A Delsarte–Yudin test of an eigenspace embedding of the point graph of a generalized quadrangle of order (6, 8) as a ground state of 1/r² on S¹²⁵

N = 343 classical particles lie on the unit sphere in ℝ¹²⁶, and r is the chord between two. The energy E sums 1/r² over all 58653 pairs, and E₀ is its minimum. The candidate is the vertices of the point graph of a generalized quadrangle of order (6, 8), which is distance-regular with intersection array {54, 48; 1, 9}, projected on the eigenspace −9 of its adjacency matrix and normalized.

Bounds are rounded outwards (lower ones down, upper ones up). Unlike other decimals, differences from a bound (also as percentages) use its printed value, and shares of the slack are rounded so that they add up.

A vertex has 54, 288 others at graph distances 1, 2. The eigenvalue equation for the inner products t_i at distance i reads 54t₁ = −9, 1 + 5t₁ + 48t₂ = −9t₁, so they are −1/6, 1/36. Their squares sum to 49/18 over all vertices, which confirms the dimension 343/(49/18) = 126.

With t = x·y = 1 − r²/2, a pair has f(t) = 1/(2 − 2t). The zonal polynomials of S¹²⁵ are P₁ = t, P₂ = (126t² − 1)/125, P₃ = (128t³ − 3t)/125, P₄ = (16640t⁴ − 768t² + 3)/15875, … Decimals are calculated from unrounded values, and then rounded.
t | partners n | f | P₂ | P₃ | P₄
−1/6 | 54 | 3/7 | 1/50 | −1/1350 | −89/257175
1/36 | 288 | 18/35 | −13/1800 | −47/72900 | 3172/20831175
So E/N = ½ Σ n f = 2997/35. The candidate's structure factors S_k = 1 + Σ n P_k are S₁ = 0, S₂ = 0, S₃ = 1568/2025, S₄ = 94913/92583, so it's a 2-design. Any configuration's S_k are sums of squares, and for h = Σ c_k P_k,
2E/N = 343c₀ − h(1) + Σ n (f − h) + Σ_(k≥1) c_k S_k.
A bound needs h ≤ f and c₁, c₂, … ≥ 0.

Interpolating f at its own −1/6, −1/6, 1/36, 1/36 gives Newton coefficients 3/7, 18/49, 648/1715, 23328/60025, and h = 42348/84035 + (24471/48020) P₁ + (8280/16807) P₂ + (3645/9604) P₃. It proves E₀/N ≥ 85.481, and misses the candidate by (c₃S₃)/2 ≈ 0.15.

In an ideal 3-design, the 342 partners would have Σt = −1, Σt² = 31/18, Σt³ = −1. Gauss quadrature puts them at the roots of 3888t² + 2250t − 13, that is at −0.5844, 0.0057, with weights 5.01, 336.99. Let h touch f nearby. The divided differences of f at −2/3, −2/3, 0, 0 are
order 0: 3/10, 3/10, 1/2, 1/2
order 1: 9/50, 3/10, 1/2
order 2: 9/50, 3/10
order 3: 9/50
Newton's products expand as
t + 2/3 = 2/3 + P₁
(t + 2/3)² = 19/42 + (4/3) P₁ + (125/126) P₂
(t + 2/3)²t = 2/189 + (539/1152) P₁ + (250/189) P₂ + (125/128) P₃
So h = 151/300 + (3227/6400) P₁ + (5/12) P₂ + (45/256) P₃. The slack f − h = (9/50)(t + 2/3)²t²/(1 − t) is nonnegative on [−1, 1). Hence E₀/N ≥ (343c₀ − h(1))/2 = (343 × 151/300 − 8/5)/2, and
85.521 ≤ E₀/N ≤ 85.629.

These bounds differ by 0.108, which is 19% of the 0.567 saved over random positions. Of the slack, 27.1% comes from t = −1/6, 9.3% from t = 1/36 and 63.6% from S₃.

Lower degrees give 85.25 (degree 1, contacts at −0.003) and 85.46 (degree 2, contacts at −1, 0.002).